A moment hierarchy for spins 3/2 on an elongated square bipyramid

All 10 sites have spin s = 3/2. H = Σ J Sᵢ·Sⱼ over 20 bonds:
J = 1 on 1–2, 1–4, 1–5, 1–9, 2–3, 2–6, 2–9, 3–4, 3–7, 3–9, 4–8, 4–9, 5–6, 5–8, 5–10, 6–7, 6–10, 7–8, 7–10, 8–10
It has 1,048,576 states and 16 site symmetries. Enclose its ground-state energy E₀.

Bounds are rounded outwards (lower ones down, upper ones up). Gaps and percentages come from the printed bounds.

Luttinger–Tisza. As a matrix, J + diag(μ) ⪰ 0 for μ = 3 on {1…8} and 1 on {9,10}. Then H + ½Σ μSᵢ² is a sum of squares, and E₀ ≥ −½Σ μ s(s+1) = −½(8×3×3.75 + 2×1×3.75) ≥ −48.750. With s² instead, unentangled states have ⟨H⟩ ≥ −29.250.

Or split H into solvable pieces and their symmetry images, and add up the minima. S(A) sums the spins on the sites A:
  0.5 S(1,6)·S(2,5) ≥ −0.5×3×(3 + 1) = −6; likewise S(1,8)·S(4,5), S(2,7)·S(3,6) and S(3,8)·S(4,7)
  0.25 S(1,2,9)² ≥ 0.25×(1/2)×(3/2) = 0.1875 [8 images]
Pairs in several pieces get their full J: 2×0.5 = 1 on 1–2, 1–5, 1–9 (and pairs equivalent by symmetry). Subtract the squares' s(s+1) terms, 6×3.75 = 22.5. So E₀ ≥ −4×6 + 8×0.1875 − 22.5 = −45. Luttinger–Tisza's optimum would make 0.5 S(1,6)·S(2,5) ≈ −7.0, below its minimum.

From above, couple spins of sizes a and b to c (a ⊗ b → c), step by step. In a coupled state Sᵢ acts as gᵢS(A) (projection theorem), with g = 1 at first. Joining A to B adds the energy K times the product S(A)·S(B), where K = Σ J gᵢgⱼ over the bonds between them:
  Align S(1,3) to 3: g = 1/2.
  Align S(5,7) to 3: g = 1/2.
  S(1,3) with S₉, 3 ⊗ 3/2 → 7/2: product (15.75 − 12 − 3.75)/2 = 0, K = 2×1×(1/2) = 1, energy 0; g scales by (12 + 0)/15.75 = 16/21 and 5/21.
  S(1,3,9) with S₈, 7/2 ⊗ 3/2 → 5: product (30 − 15.75 − 3.75)/2 = 5.25, K = 0, energy 0; g scales by (15.75 + 5.25)/30 = 7/10 and 3/10.
  S(1,3,8,9) with S₄, 5 ⊗ 3/2 → 7/2: product (15.75 − 30 − 3.75)/2 = −9, K = 2×1×(4/15) + 1×(3/10) + 1×(1/6) = 1, energy −9; g scales by (30 − 9)/15.75 = 4/3 and −1/3.
  S(1,3,4,8,9) with S₆, 7/2 ⊗ 3/2 → 5: product (30 − 15.75 − 3.75)/2 = 5.25, K = 0, energy 0; g scales by (15.75 + 5.25)/30 = 7/10 and 3/10.
  S(1,3,4,6,8,9) with S₂, 5 ⊗ 3/2 → 7/2: product (15.75 − 30 − 3.75)/2 = −9, K = 2×1×(56/225) + 1×(3/10) + 1×(7/45) = 143/150, energy −8.58; g scales by (30 − 9)/15.75 = 4/3 and −1/3.
  S(1,2,3,4,6,8,9) with S₁₀, 7/2 ⊗ 3/2 → 3: product (12 − 15.75 − 3.75)/2 = −3.75, K = 1×(2/5) + 1×(28/75) = 58/75, energy −2.9; g scales by (15.75 − 3.75)/12 = 1 and 0.
  S(1,2,3,4,6,8,9,10) with S(5,7), 3 ⊗ 3 → 0: product (0 − 12 − 12)/2 = −12, K = 2×1×(224/675)×(1/2) + 2×1×(2/5)×(1/2) + 2×1×(28/75)×(1/2) + 2×1×0×(1/2) = 746/675, energy −2984/225.
So E₀ ≤ −9 − 8.58 − 2.9 − 2984/225 = −7592/225, with S = 0.

Matrix-product states of spin 0 keeping 10, 30, 100 and 155 multiplets (2 s) certify E₀ ≤ −35.156, −35.573, −35.603 and −35.603. From below, minimize ⟨H⟩ over moments that obey ⟨O†O⟩ ≥ 0 for O in a growing span of operators, and two commutator conditions that any ground state meets. Quadratics are Sᵢ·Sⱼ, Sᵢ×Sⱼ and the symmetric traceless tensors SᵢᵃSⱼᵇ (also with i = j). Gaps are relative to the best trial energy, −35.603:
  the identity and the 10 spins, which is Luttinger–Tisza with the best μ (8 moments, <0.1 s): E₀ ≥ −48.750, gap 37%
  + quadratics on the 20 bonds (74 moments, 0.1 s): E₀ ≥ −36.300, gap 2.0%
  + quadratics on 40 pairs within distance 2 (114 moments, 0.2 s): E₀ ≥ −36.146, gap 1.5%
  + quadratics on all 45 pairs (114 moments, 0.2 s): E₀ ≥ −36.143, gap 1.5%
  + ⟨[H, Sᵢ·Sⱼ×Sₖ]⟩ = 0 (114 moments, 0.1 s): E₀ ≥ −36.131, gap 1.5%
  + ⟨[O†, [H, O]]⟩ ≥ 0 (114 moments, 0.6 s): E₀ ≥ −36.002, gap 1.1%
  + Sᵢ(Sⱼ·Sₖ) and Sᵢ·Sⱼ×Sₖ on connected sites (739 moments, 2 s): E₀ ≥ −35.707, gap 0.29%
So −3.5707 ≤ E₀/10 ≤ −3.5603. Entanglement gains at least −29.25 + 35.603 = 6.353, and the enclosure's width, 0.104, is 1.6% of that.

The quadratics gain 12.607 in reaching −36.143. That bound falls to −37.309 (9% of the gain lost) without Sᵢ·Sⱼ, falls to −43.309 (57% of the gain lost) without Sᵢ×Sⱼ and barely changes without the tensors.

Uncertified mean ⟨Sᵢ·Sⱼ⟩ in the last relaxation (trial state in brackets), for 44 of the 45 pairs:
  distance 1: −2.23 (−2.24) on 8 pairs like 1–2, −2.64 (−2.65) on 4 pairs like 1–5, −0.91 (−0.89) on 8 pairs like 1–9
  distance 2: 2.16 (2.16) on 4 pairs like 1–3, 1.82 (1.83) on 8 pairs like 1–6, 0.55 (0.55) on 8 pairs like 1–10
  distance 3: −2.09 (−2.10) on 4 pairs like 1–7
The pieces' gap of 26% arises as the trial state's unrounded correlations give 0.5 S(1,6)·S(2,5) ≈ −4.9 against −6 and 0.25 S(1,2,9)² ≈ 0.81 against 0.1875.

With ⟨H⟩ at most the trial energy, quadratics and commutators certify that in any ground state ⟨Sᵢ·Sⱼ⟩, averaged over the 8 pairs like 1–9, is in [−1.1, −0.7], out of [−3.75, 2.25]. Likewise S(S+1) ≤ 2, so the total spin is at most 1.